Two-sided bounds for a Dirac particle in the cut-off Coulomb potential

In the continuum in three dimensions (ħ = c = 1, unit mass), the radial Dirac equations are G′ + κG/r = (1 + E − V)F and F′ − κF/r = (1 − E + V)G, with V = −1.2/(r + 10). Bound the lowest level above −1 for κ = −3 (3d5/2), κ = 2 (3d3/2) and κ = −4 (4f7/2). Errors are relative to the binding energy 1 − E.

Bounds are rounded outwards (lower ones down, upper ones up). Errors come from the printed numbers.

Eliminating F shows that Q = ∫[(G′ + κG/r)²/(1 + E − V) + (1 − E + V)G²] dr vanishes on an eigenfunction. Its denominator is positive for E > −1, as V ≤ 0. Completing the square with any guess y(r) for −F/G gives Q ≥ ∫(1 + y²)(L − E)G² dr, where L = V + (1 − y² + y′ − 2κy/r)/(1 + y²). So E ≥ inf L. Since Q falls as E rises, any G with Q < 0 at a trial energy under 1 puts a level below it (Talman's minimax). Averages are taken in G². From a simple start, and with coefficients from convex optimization, each step adds the term that does best and can be rounded and proved in interval arithmetic, with near ties going to the shorter formula. A few of the others, picked by rank, are compared with it, using unrounded and uncertified optima. The tables give L at a few radii, the lower bound's error, and the time to round and prove it. Errors are measured from the middle of a validated node count's interval.

Take κ = −3 (3d5/2). As V ≥ −1.2/r, E ≥ √(1 − (1.2/3)²) ≥ 0.9165 (202%).
1. With y = 0.08, L = V + (0.9936 + 0.48/r)/1.0064 ≥ 0.9708, tightest at r ≈ 17.
2. Adding r/√(400 + r²) removes 96% of the error. That gain would be 98% as large with r/(25 + r²) and 34% with r/(1 + r²). With y = 0.032 + 0.07002r/√(400 + r²), y′ + 6y/r = 0.192/r + 0.14004(1400 + 3r²)/(400 + r²)^(3/2) and L ≥ 0.972294, tightest at r ≈ 12 and 25.
3. Adding r e^(−0.5r) removes 43% of the error. That gain would be 78% as large with r/(5 + r) and 22% with r/(100 + r). With y = 0.032 + 0.0696r/√(400 + r²) − 0.0157r e^(−0.5r), y′ + 6y/r = 0.192/r + 0.1392(1400 + 3r²)/(400 + r²)^(3/2) + 0.00785(r − 14)e^(−0.5r) and L ≥ 0.97232, tightest at r ≈ 11 and 23.
4. Adding e^(−0.01r) removes 50% of the error. That gain would be 99.6% as large with 1/(20 + r) and 43% with r/(2500 + r²). With y = 0.053 + 0.0623r/√(400 + r²) − 0.0185r e^(−0.5r) − 0.0191e^(−0.01r), y′ + 6y/r = 0.318/r + 0.1246(1400 + 3r²)/(400 + r²)^(3/2) + 0.00925(r − 14)e^(−0.5r) + 0.000191(r − 600)e^(−0.01r)/r and L ≥ 0.972337, tightest at r ≈ 14 and 27.
A node count gives 0.97235383 < E < 0.97235384.
step | L(8) | L(14) | L(20) | L(28) | L(40) | error | time
1 | 0.9802 | 0.9713 | 0.9711 | 0.9727 | 0.9752 | 5.6% | 10 ms
2 | 0.972777 | 0.972319 | 0.972321 | 0.972310 | 0.972629 | 0.22% | 90 ms
3 | 0.972351 | 0.972333 | 0.972329 | 0.972354 | 0.972711 | 0.12% | 0.2 s
4 | 0.972518 | 0.972338 | 0.972352 | 0.972339 | 0.972426 | 0.061% | 0.3 s
G = r³ e^(−0.16r) has ⟨V⟩ ≈ −0.0401795 and ⟨0.16²/(1.97254 − V)⟩ ≈ 0.0127194, whose sum is below −0.02746, so E ≤ 0.97254 (0.67%). G = r^3.82 e^(−0.206r) has ⟨V⟩ ≈ −0.040799271 and ⟨(0.82/r − 0.206)²/(1.9723598 − V)⟩ ≈ 0.013159022, whose sum is below −0.0276402, so E ≤ 0.9723598 (0.022%). The Schrödinger equation gives about 0.9724270, rest mass included, which these bounds exclude even without the node count.

Take κ = 2 (3d3/2).
1. With y = −2.39/r + 0.08, y′ − 4y/r = 11.95/r² − 0.32/r and L ≥ 0.9706, tightest at r ≈ 18.
2. Adding r/(5 + r) removes 98% of the error. That gain would be 98% as large with 1/(2 + r). With y = −2.1/r − 0.148 + 0.26347r/(5 + r), y′ − 4y/r = 10.5/r² + 0.592/r − 0.26347(15 + 4r)/(5 + r)² and L ≥ 0.972213, tightest at r ≈ 11 and 22.
3. Adding r/(25 + r²) removes 89% of the error. That gain would be 97% as large with e^(−0.05r). With y = −2.073/r − 0.231 + 0.34866r/(5 + r) + 0.2855r/(25 + r²), y′ − 4y/r = 10.365/r² + 0.924/r − 0.34866(15 + 4r)/(5 + r)² − 1.4275(15 + r²)/(25 + r²)² and L ≥ 0.9722368, tightest at r ≈ 13 and 26.
A node count gives 0.97223959 < E < 0.97223960.
step | L(8) | L(14) | L(20) | L(28) | L(40) | error | time
1 | 0.9820 | 0.9715 | 0.9707 | 0.9722 | 0.9746 | 5.9% | 70 ms
2 | 0.972347 | 0.972224 | 0.972215 | 0.972230 | 0.972327 | 0.096% | 0.2 s
3 | 0.9722521 | 0.9722373 | 0.9722382 | 0.9722371 | 0.9722496 | 0.010% | 0.4 s
G = r³ e^(−0.16r) has ⟨V⟩ ≈ −0.0401795 and ⟨(5/r − 0.16)²/(1.97243 − V)⟩ ≈ 0.0126044, whose sum is below −0.02757, so E ≤ 0.97243 (0.69%). G = r^3.81 e^(−0.207r) has ⟨V⟩ ≈ −0.040991799 and ⟨(5.81/r − 0.207)²/(1.9722456 − V)⟩ ≈ 0.013237319, whose sum is below −0.0277544, so E ≤ 0.9722456 (0.022%).

Take κ = −4 (4f7/2). As V ≥ −1.2/r, E ≥ √(1 − (1.2/4)²) ≥ 0.9539 (122%).
1. With y = 0.08, L = V + (0.9936 + 0.64/r)/1.0064 ≥ 0.9784, tightest at r ≈ 27.
2. Adding 1/(10 + r) removes 98% of the error. That gain would be 97% as large with e^(−0.05r). With y = 0.10256 − 0.98/(10 + r), y′ + 8y/r = 0.82048/r − 0.98(80 + 7r)/(r(10 + r)²) and L ≥ 0.979179, tightest at r ≈ 23.
3. Adding r/(25 + r²) removes 97% of the error. That gain would be 99.9% as large with r/(20 + r). With y = 0.10253 − 0.93/(10 + r) − 0.03696r/(25 + r²), y′ + 8y/r = 0.82024/r − 0.93(80 + 7r)/(r(10 + r)²) − 0.03696(225 + 7r²)/(25 + r²)² and L ≥ 0.97919129, tightest at r ≈ 17 and 33.
A node count gives 0.979191689 < E < 0.979191691.
step | L(10) | L(20) | L(28) | L(38) | L(50) | error | time
1 | 0.99087 | 0.97908 | 0.97841 | 0.97902 | 0.98000 | 3.8% | 10 ms
2 | 0.979447 | 0.979182 | 0.979183 | 0.979195 | 0.979204 | 0.061% | 0.1 s
3 | 0.9792170 | 0.97919139 | 0.97919134 | 0.97919134 | 0.97919167 | 0.0019% | 0.3 s
G = r⁴ e^(−0.15r) has ⟨V⟩ ≈ −0.03190653 and ⟨0.15²/(1.979282 − V)⟩ ≈ 0.01118759, whose sum is below −0.020718, so E ≤ 0.979282 (0.43%). G = r^4.92 e^(−0.188r) has ⟨V⟩ ≈ −0.032495823 and ⟨(0.92/r − 0.188)²/(1.9791931 − V)⟩ ≈ 0.011688874, whose sum is below −0.0208069, so E ≤ 0.9791931 (0.0068%).

Without the node counts, the best bounds above put E(2) − E(−3) between −0.000123 and −0.000091, which fixes the sign of this spin–orbit splitting, and E(−4) − E(2) between 0.006945 and 0.006957.